Alignment of ¹⁹F₂ in 1000 GW/cm²

Treat ¹⁹F₂ as a rigid linear rotor with B = 26.5 GHz. A nonresonant laser of 1000 GW/cm², polarized linearly, acts on its polarizability anisotropy of 0.91 Å³ (B3LYP/def2-TZVPPD). The coupling is 0.3163 GHz per Å³·GW/cm². In units of B, rounded, with constants dropped and nuclear spin ignored,

H = J² − 10.9 cos²θ,

where θ is the angle between axis and field. The angular momentum J has projection M = 0 on the field. Bound the lowest energy E in this sector, and its ⟨cos²θ⟩. All claims are about this model, not about experiment.

Bounds, including derived ones and the tabulated min U and max U, are rounded outwards (lower ones down, upper ones up). Slacks come from the printed numbers.

Put c = cos θ and write the state's θ dependence as f(c). Then H takes f to −(1 − c²)f″ + 2cf′ + (−10.9c²)f. Dropping the derivatives gives E ≥ −10.90, from c = −1. The field-free state f = 1 has ⟨c⟩ = 0 and ⟨c²⟩ = 1/3, so E ≤ −3.633.

For f = exp(∫W dc) the local energy is

U = −10.9c² + 2cW − (1 − c²)(W′ + W²),

and Barta's inequalities put E between its least and greatest values on [−1, 1]. The least is concave in W, so finding a good polynomial W is a convex problem.

W = 2.7c gives U = −2.7 − 10.09c² + 7.29c⁴, with minima −6.191 at c = ±0.83.

W = 3.763c − 1.2c³ gives U ≈ −3.763 − 10.1712c² + 17.1914c⁴ − 10.4712c⁶ + 1.44c⁸, with minima −5.771 at c = ±0.72 and −5.774 at c = ±1.

W = 4.625c − 3.164c³ + 1.208c⁵ gives U ≈ −4.625 − 8.92363c² + 28.79763c⁴ − 41.9959c⁶ + 28.82912c⁸ − 9.10349c¹⁰ + 1.45926c¹², with minima −5.6348 at c = ±0.57 and −5.6347 at c = ±0.93.

In the table, Ritz's upper bound uses a polynomial f of one degree more than W. Degree 25 gives E ≤ −5.56561496, which is 1.93 below the field-free state's energy. Slack is the distance from min U up to that bound, relative to 1.93. The moments are those of the dual optimum, an uncertified distribution on the lowest points of U.

degree of W | min U | slack | max U | Ritz | ⟨c²⟩ | time
1 | −6.20 | 33% | −2.7 | −5.467 | 0.704 | 40 ms
3 | −5.78 | 11% | −3.7 | −5.56470 | 0.679 | 60 ms
5 | −5.635 | 3.6% | −4.62 | −5.5656126 | 0.672 | 90 ms
7 | −5.593 | 1.4% | −5.10 | −5.56561496 | 0.668 | 100 ms
9 | −5.5748 | 0.48% | −5.39 | −5.56561496 | 0.666 | 200 ms
11 | −5.5689 | 0.17% | −5.504 | −5.56561496 | 0.664 | 300 ms

The state of degree 25 has ⟨c²⟩ = 0.663. Altogether −5.5689 ≤ E ≤ −5.56561496, or about −147.5 GHz for ¹⁹F₂. Ritz's bound is at least as close as Barta's in every row.

E is concave in the coupling x = 10.9 of cos²θ, with slope −⟨cos²θ⟩. Lower bounds on either side (each from its own W), with the Ritz bound at x (rounded up), therefore enclose the slope. W of degree 1 gives E ≥ −0.4 at x = 0.9 and E ≥ −13.7 at 20.9, so (−0.4 + 5.5)/10 ≤ ⟨cos²θ⟩ ≤ (−5.5 + 13.7)/10, or 0.51 ≤ ⟨cos²θ⟩ ≤ 0.82. W of degree 3 gives E ≥ −3.82 at x = 7.9 and E ≥ −7.88 at 13.9, so (−3.82 + 5.56)/3 ≤ ⟨cos²θ⟩ ≤ (−5.56 + 7.88)/3, or 0.58 ≤ ⟨cos²θ⟩ ≤ 0.78. W of degree 11 gives E ≥ −5.3705 at x = 10.6 and E ≥ −5.769 at 11.2, so (−5.3705 + 5.5656)/0.3 ≤ ⟨cos²θ⟩ ≤ (−5.5656 + 5.769)/0.3, or 0.650 ≤ ⟨cos²θ⟩ ≤ 0.678.

Gaps and ratios use the printed bounds unless stated. Intermediate decimals and uncertified values are each rounded from full precision. The final lower bound is the table's at degree 11.